Glauber dynamics of a lattice gas on the checkerboard lattice

Every site of the checkerboard lattice (each site has 4 axial bonds and 2 diagonal bonds) has a particle (●) or none (○). A configuration's weight has a factor 1/4 per axial bond with both ends occupied, 3/2 per diagonal bond with both ends occupied and 1/4 per particle. At rate 1 each site is redrawn given the rest. Bound the generator's least nonzero decay rate Δ, for all large periodic systems whose sides are multiples of 6 cells.

All bounds and ranges are rounded outwards (lower limits down, upper ones up). The percentage width comes from the printed bounds.

Dobrushin's bound. A one-site difference between two coupled copies heals at rate 1. It spreads to a neighbour no faster than its influence, the total variation by which it changes that neighbour's law. So Δ ≥ 1 − Σ influence. Throughout, outside neighbours are treated as independent, even if shared or adjacent, which only adds cases. A site's law, as one neighbour (the partner) changes, with one row for each value of its odds:
other neighbours | odds ●:○ without the partner | P(●) if the partner is ●, ○ | influence (decimals rounded up)
axial bond (largest only):
axial ●●○, diagonal ●● | 9:256 | 9/1033, 9/265 | 0.0253
axial ●●○, diagonal ●○ | 3:128 | 3/515, 3/131 | 0.0171
axial ●○○, diagonal ●● | 9:64 | 9/265, 9/73 | 0.0894
axial ●○○, diagonal ●○ | 3:32 | 3/131, 3/35 | 288/4585
axial ●○○, diagonal ○○ | 1:16 | 1/65, 1/17 | 48/1105
axial ○○○, diagonal ●● | 9:16 | 9/73, 9/25 | 432/1825
axial ○○○, diagonal ●○ | 3:8 | 3/35, 3/11 | 72/385
axial ○○○, diagonal ○○ | 1:4 | 1/17, 1/5 | 12/85
diagonal bond (largest only):
axial ●●●○, diagonal ● | 3:512 | 9/1033, 3/515 | 0.0029
axial ●●●○, diagonal ○ | 1:256 | 3/515, 1/257 | 0.0020
axial ●●○○, diagonal ● | 3:128 | 9/265, 3/131 | 384/34715
axial ●●○○, diagonal ○ | 1:64 | 3/131, 1/65 | 64/8515
axial ●○○○, diagonal ● | 3:32 | 9/73, 3/35 | 96/2555
axial ●○○○, diagonal ○ | 1:16 | 3/35, 1/17 | 16/595
axial ○○○○, diagonal ● | 3:8 | 9/25, 3/11 | 24/275
axial ○○○○, diagonal ○ | 1:4 | 3/11, 1/5 | 4/55
With the largest influences rounded up, 1 − (4·0.2368 + 2·24/275) is about −0.12, so it fails.

Pairs. Minus the generator is a sum H of projectors hₓ = 1 − (conditional average over site x), which commute unless adjacent, so H² ≥ H + Σ{h,h′} over bonds. Also {h,h′} ≥ −c(h + h′), with c the two sites' maximal correlation given the rest. The largest distinct values:
bond | their odds without each other | joint weights | c²
axial | 9:16, 9:16 | [[81,576], [576,1024]] | 248832²/(657·1600·657·1600) = 0.05603
diagonal | 3:8, 3:8 | [[27,48], [48,128]] | 1152²/(75·176·75·176) = 576/75625
So the largest c on each bond equals the largest influence, and this gains nothing on Dobrushin.

The coefficient of h may depend on the other sites, which h leaves alone. An exact check shows {h,h′} + ah + a′h′ ≥ 0 with these a, listed by the site's odds without its partner, for partner ●, ○:
diagonal bond: 3:2048 → −0.38, 0.41; 1:1024 → −0.25, 0.19; 3:512 → −0.16, 0.12; 3:128 → −0.13, 0.1; 3:32 → −0.05, 0.08; 3:8 → 0.01, 0.15; 1:256 → −0.14, 0.1; 1:64 → −0.12, 0.09; 1:16 → −0.06, 0.07; 1:4 → −0.02, 0.12
axial bond: 9:1024 → 0.36, 0.01; 3:512 → 0.14, 0.01; 9:256 → 0.35, 0.03; 9:64 → 0.46, 0.08; 9:16 → 0.59, 0.18; 1:256 → 0.08, 0.01; 3:128 → 0.25, 0.02; 3:32 → 0.35, 0.06; 3:8 → 0.53, 0.15; 1:64 → 0.17, 0.02; 1:16 → 0.26, 0.04; 1:4 → 0.45, 0.12
Over its bonds, a site's a add up, for example, to 0.1 − 0.12 + 2·0.02 + 2·0.35 = 0.72 amid axial ●●○○, diagonal ●○; −2·0.05 + 3·0.08 + 0.59 = 0.73 amid axial ●○○○, diagonal ●●; 0.08 − 0.06 + 3·0.06 + 0.53 = 0.73 amid axial ●○○○, diagonal ●○; 2·0.07 + 3·0.04 + 0.45 = 0.71 amid axial ●○○○, diagonal ○○; 2·0.01 + 4·0.18 = 0.74 amid axial ○○○○, diagonal ●●; 0.15 − 0.02 + 4·0.15 = 0.73 amid axial ○○○○, diagonal ●○; 2·0.12 + 4·0.12 = 0.72 amid axial ○○○○, diagonal ○○. The largest possible sum is 0.74, so Δ ≥ 0.26.

Clusters. A semidefinite program shares the products in H² among the bonds and the connected sets of k sites, so that each set's Σb{h,h′} + Σah is ≥ 0 for every boundary. Then Δ ≥ 1 − Σa, summed over the sets that contain a site.
k | shapes | boundary cases | Δ ≥ (each a constant) | Δ ≥ (each a depends on the neighbours) | unknowns in the latter | seconds
2 | 2 | 133 | fails (≈ −0.12) | 0.299 | 44 | 0.1
3 | 4 | 2394 | 0.0612 | 0.362 | 274 | 7
Without the positive products of non-neighbours, k = 3 gives 0.356.

Upper bound. Δ ≤ ⟨H²⟩/⟨H⟩ for any test function. Take Σεₓuₓ, with u = 1, 0 on ●, ○ and ε changing sign across axial bonds only. With dₓ = hₓuₓ, the ratio is 1 + 2Σ_bonds Re(ε*ε′)⟨dd′⟩/Σ_sites |ε|²⟨d²⟩. Each average lies between its extremes over all boundary conditions of a surrounding patch:
patch | ⟨d²⟩ | ⟨dd′⟩ axial | ⟨dd′⟩ diagonal | Δ ≤
10 sites (0.02 s) | 0.078 to 0.169 | 0.0072 to 0.0213 | −0.0133 to −0.0035 | 0.789
14 sites (0.04 s) | 0.083 to 0.158 | 0.008 to 0.0176 | −0.0107 to −0.0036 | 0.752
20 sites (0.7 s) | 0.095 to 0.14 | 0.0091 to 0.0149 | −0.00984 to −0.00454 | 0.676
Per cell, the last is 1 + (−8·0.0091 − 4·0.00454)/(2·0.14). So 0.362 ≤ Δ ≤ 0.676, a width of 46% of the upper bound.